A four-state model of the occupation of 2πu in triplet CN₂, bounded by hand

CN₂ is linear, in the order N–C–N along z. It has N–C = 1.23 Å. Take the Coulomb Hamiltonian Ĥ of 8 electrons (12 more are frozen) in 9 orbitals: 3σu² 1πu⁴ 1πg² of Hartree–Fock (ROHF) in cc-pVDZ, and the 4 virtual combinations closest to the STO-3G space. A is the occupation of 2πu, the number of electrons in that shell.

Keep only the ROHF determinant Φ and the normalized parts 1πu → 2πu of ĤΦ, 1πu² → 1πg² of ĤΦ and 1πu² → 2πu² of ĤΦ. In that order, rounding defines a finite model. With rows separated by semicolons, the energy above Φ's, in 0.01 Eh, is
H = [0, 26, 11, 21; 26, 89, 24, −13; 11, 24, 47, 3; 21, −13, 3, 137],
and A = 0.1B, with
B = [0, 0, 0, 0; 0, 10, 0, 0; 0, 0, 0, 0; 0, 0, 0, 20].
Enclose ⟨B⟩ in the lowest eigenvector ψ of H, whose eigenvalue is E₀. Bounds are rounded outwards.

The bounds on s² and 2sΔ, and the second proof's energy U, are rounded up before they are used. Widths and the percentage come from the printed numbers.

Without its first row and column, H has Gershgorin discs that start at 89 − 24 − 13 = 52, 47 − 24 − 3 = 20 and 137 − 13 − 3 = 121. By interlacing, its second eigenvalue is at least β = 20. The discs of B give 0 ≤ B ≤ 20. A trial vector with mean energy U and variance σ² is within an angle of ψ whose sine s obeys s² ≤ σ²/(σ² + (β − U)²). If B has mean b and variance Δ² in it, splitting ψ along and across it gives b − 2sΔ − s²(b − 0) ≤ ⟨B⟩ ≤ b + 2sΔ + s²(20 − b).

Φ itself has U = b = 0, σ² = 26² + 11² + 21² = 1238 and Δ² = 0. So s² ≤ 1238/(1238 + 20²) ≈ 0.756, 2sΔ ≤ 0, and ⟨B⟩ lies in [0, 16].

First-order perturbation theory gives (1, −26/89, −11/47, −21/137), and 20 times that rounds to v = (20, −6, −5, −3). Then v·v = 470, Hv = (−274, −95, −168, 72) and Bv = (0, −60, 0, −60), so U = −4286/470 ≈ −9.1191, σ² = 117509/470 − U² ≈ 166.86, b = 540/470 ≈ 1.149 and Δ² = 7200/470 − b² ≈ 14.00. So s² ≤ 166.86/(166.86 + 29.119²) ≈ 0.165, 2sΔ ≤ 3.04, and ⟨B⟩ lies in [−2.1, 7.3].

Correcting each entry but the first by its residual over H_ii − U gives (20, −6 + 149.7/98.1, −5 + 213.6/56.1, −3 − 44.6/146.1), and 5 times that rounds to v = (100, −22, −6, −17). Then v·v = 10809, Hv = (−995, 719, 239, 39) and Bv = (0, −220, 0, −340), so U = −117415/10809 ≈ −10.8627, σ² = 1565628/10809 − U² ≈ 26.846, b = 10620/10809 ≈ 0.983 and Δ² = 164000/10809 − b² ≈ 14.21. So s² ≤ 26.846/(26.846 + 30.863²) ≈ 0.0275, 2sΔ ≤ 1.26, and ⟨B⟩ lies in [−0.4, 2.8].

A second proof needs no gap. If H + λB − L is positive, its mean in ψ gives λ⟨B⟩ ≥ L − E₀ ≥ L − U, with U = −10.862 from the last v. Each L is just under the lowest eigenvalue of H + λB, found numerically, at the best of 12 round λ of each sign. For λ = 2 and L = −9.282 that matrix is [9.282, 26, 11, 21; 26, 118.282, 24, −13; 11, 24, 56.282, 3; 21, −13, 3, 186.282]. Eliminating from the last row up, exactly but shown rounded, leaves [6.9146, 27.4655, 10.6618; 27.4655, 117.3748, 24.2094; 10.6618, 24.2094, 56.2337], then [4.8932, 22.8755; 22.8755, 106.9523], and finally 4.8932 − 22.8755²/106.9523 ≈ 0.0004. All pivots are positive, so ⟨B⟩ ≥ (−9.282 + 10.862)/2 = 0.79.

For λ = −1 and L = −12.349 that matrix is [12.349, 26, 11, 21; 26, 91.349, 24, −13; 11, 24, 59.349, 3; 21, −13, 3, 129.349]. Eliminating from the last row up, exactly but shown rounded, leaves [8.9396, 28.1106, 10.5129; 28.1106, 90.0425, 24.3015; 10.5129, 24.3015, 59.2794], then [7.0752, 23.8008; 23.8008, 80.0801], and finally 7.0752 − 23.8008²/80.0801 ≈ 0.001. All pivots are positive, so ⟨B⟩ ≤ (−12.349 + 10.862)/(−1) = 1.487.

The second proof's interval is 4.0 times narrower than the overlap of the first's intervals. Together they put ⟨B⟩ in [0.79, 1.487], and this model's ⟨A⟩ in [0.079, 0.1487]. Diagonalization (uncertified) gives E₀ = −11.083, a second eigenvalue of 35.6 against β = 20, and ⟨B⟩ = 1.117, of whose size the width is 62%. With all ³B₁g states of these orbitals, ⟨A⟩ would be 0.14; the bounds cover neither the truncation nor the rounding.